The first gap of a non-separable three-dimensional optical lattice, without searching the zone

An atom in the infinite continuum has H = −(∂x² + ∂y² + ∂z²) + V, of period 2π in each coordinate, with

V = −1.5 C₁ − 1.5 C₂ − 1.5 C₃ + 0.3 C₄ − 0.4 C₅ − 0.3 C₆
C₁ = cos x
C₂ = cos y
C₃ = cos z
C₄ = cos 2y
C₅ = cos y cos z
C₆ = cos x cos 2y cos z

All quantities are dimensionless, and Eₙ(k) is the nth Bloch level. Bound Δ = min E₂(k) − max E₁(k).

Bounds are rounded outwards (lower ones down, upper ones up). Percentages and bounds on Δ come from the printed numbers.

First compare with separable potentials. For factors in [−1, 1], a product falls short of 1 by at most the sum of their shortfalls, and is at most the mean of their squares. Both bounds are exact at the origin:

−1 + cos y + cos z ≤ C₅ ≤ 1/2 + (1/4) cos 2y + (1/4) cos 2z
−2 + cos x + cos 2y + cos z ≤ C₆ ≤ 1/2 + (1/6) cos 2x + (1/6) cos 4y + (1/6) cos 2z
V ≥ V₋ = −0.35 − 1.5 cos x − 0.05 cos 2x − 1.5 cos y + 0.2 cos 2y − 0.05 cos 4y − 1.5 cos z − 0.15 cos 2z
V ≤ V₊ = 1 − 1.8 cos x − 1.9 cos y − 2.2 cos z

Their bands are sums of one-dimensional bands, whose edges are periodic or antiperiodic levels. Leaving out the constants:

axis | V₋: band 1 starts above | V₋: band 2 starts above | V₊: band 1 ends below
x | −0.722 | 0.646 | −0.915
y | −0.662 | 0.559 | −0.989
z | −0.751 | 0.678 | −1.216

So E₁ ≤ 1 − 0.915 − 0.989 − 1.216 = −2.12 and, exciting along y, E₂ ≥ −0.35 − 0.722 + 0.559 − 0.751 = −1.264. That proves Δ ≥ 0.856.

Next put walls at x, y, z = ±π. Every Bloch state is allowed by free (Neumann) walls, and every state within hard (Dirichlet) walls obeys any Bloch condition. So at all k, E₂ is at least the second free level N₂, and E₁ at most the first hard level D₁. The box's states separate by parity. Term by term V ≥ −(1.5×1 + 1.5×1 + 1.5×1 + 0.3×1 + 0.4×1 + 0.3×1) = −5.5, and subdividing the cell proves V ≥ v = −4.91.

The factor cosⁿ(x/2) vanishes on the walls, and has ⟨−∂x²⟩ = n²/(8n − 4) and ⟨cos hx⟩ = n!²/[(n − h)!(n + h)!]. The product with n = 3, 3 and 3 has kinetic energy 9/20 + 9/20 + 9/20, and ⟨C₁⟩ = 3/4, ⟨C₂⟩ = 3/4, ⟨C₃⟩ = 3/4, ⟨C₄⟩ = 3/10, ⟨C₅⟩ = 9/16 and ⟨C₆⟩ = 27/160. So D₁ ≤ −2.210, which with the bound from V₋ gives Δ ≥ 0.946.

N₂ is the least of the second all-even free level and the other parities' lowest ones.

In large bases of sines and cosines, Ritz's method and a Schur complement, with V ≥ −4.91 on the omitted functions, give:

walls | first function | its energy | lowest level | second level
free | 1 | 0 | [−2.290, −2.289] | [−0.017, −0.016]
free | sin(z/2) | 1 | [−0.747, −0.746] | –
free | sin(y/2) | 1 | [−0.867, −0.866] | –
free | sin(x/2) | 1 | [−0.91477, −0.91476] | –
free | sin(y/2) sin(z/2) | 1.9 | [0.438, 0.439] | –
free | sin(x/2) sin(z/2) | 2 | [0.598, 0.599] | –
free | sin(x/2) sin(y/2) | 2 | [0.415, 0.416] | –
free | sin(x/2) sin(y/2) sin(z/2) | 2.9 | [1.775, 1.776] | –
hard | cos(x/2) cos(y/2) cos(z/2) | −1.6 | [−2.26321, −2.26320] | –

So N₂ ≥ −0.91477, from the sin(x/2) level, D₁ ≤ −2.26320, and Δ ≥ 1.34843. Conversely, E₂ ≤ −0.91476 at k = (1/2, 0, 0) and E₁ ≥ −2.26321 at (1/2, 1/2, 1/2), so Δ ≤ 1.34845. Reflected in the walls, a box's states are Bloch states, and here the walls lose nothing within the precision. Smaller bases, with at least one function for each level, fall short of that upper bound on Δ as follows.

kinetic energy up to | free functions | N₂ ≥ | D₁ ≤ | Δ ≥ | relative shortfall | time
1 | 11 | −4.14 | −1.59 | −2.55 | 289% | 48 ms
2.5 | 35 | −2.53 | −1.59 | −0.94 | 170% | 71 ms
5 | 78 | −1.09 | −2.23 | 1.14 | 15% | 34 ms
10 | 184 | −0.9164 | −2.2622 | 1.3458 | 0.20% | 73 ms
20 | 471 | −0.91477 | −2.26319 | 1.34842 | 0.0022% | 90 ms

Moving one pair of walls to 0 and 2π gives N₂ ≥ −2.279 and D₁ ≤ −0.897 for x; N₂ ≥ −2.282 and D₁ ≤ −0.838 for y; N₂ ≥ −2.283 and D₁ ≤ −0.719 for z. Each of these fails to separate the bands.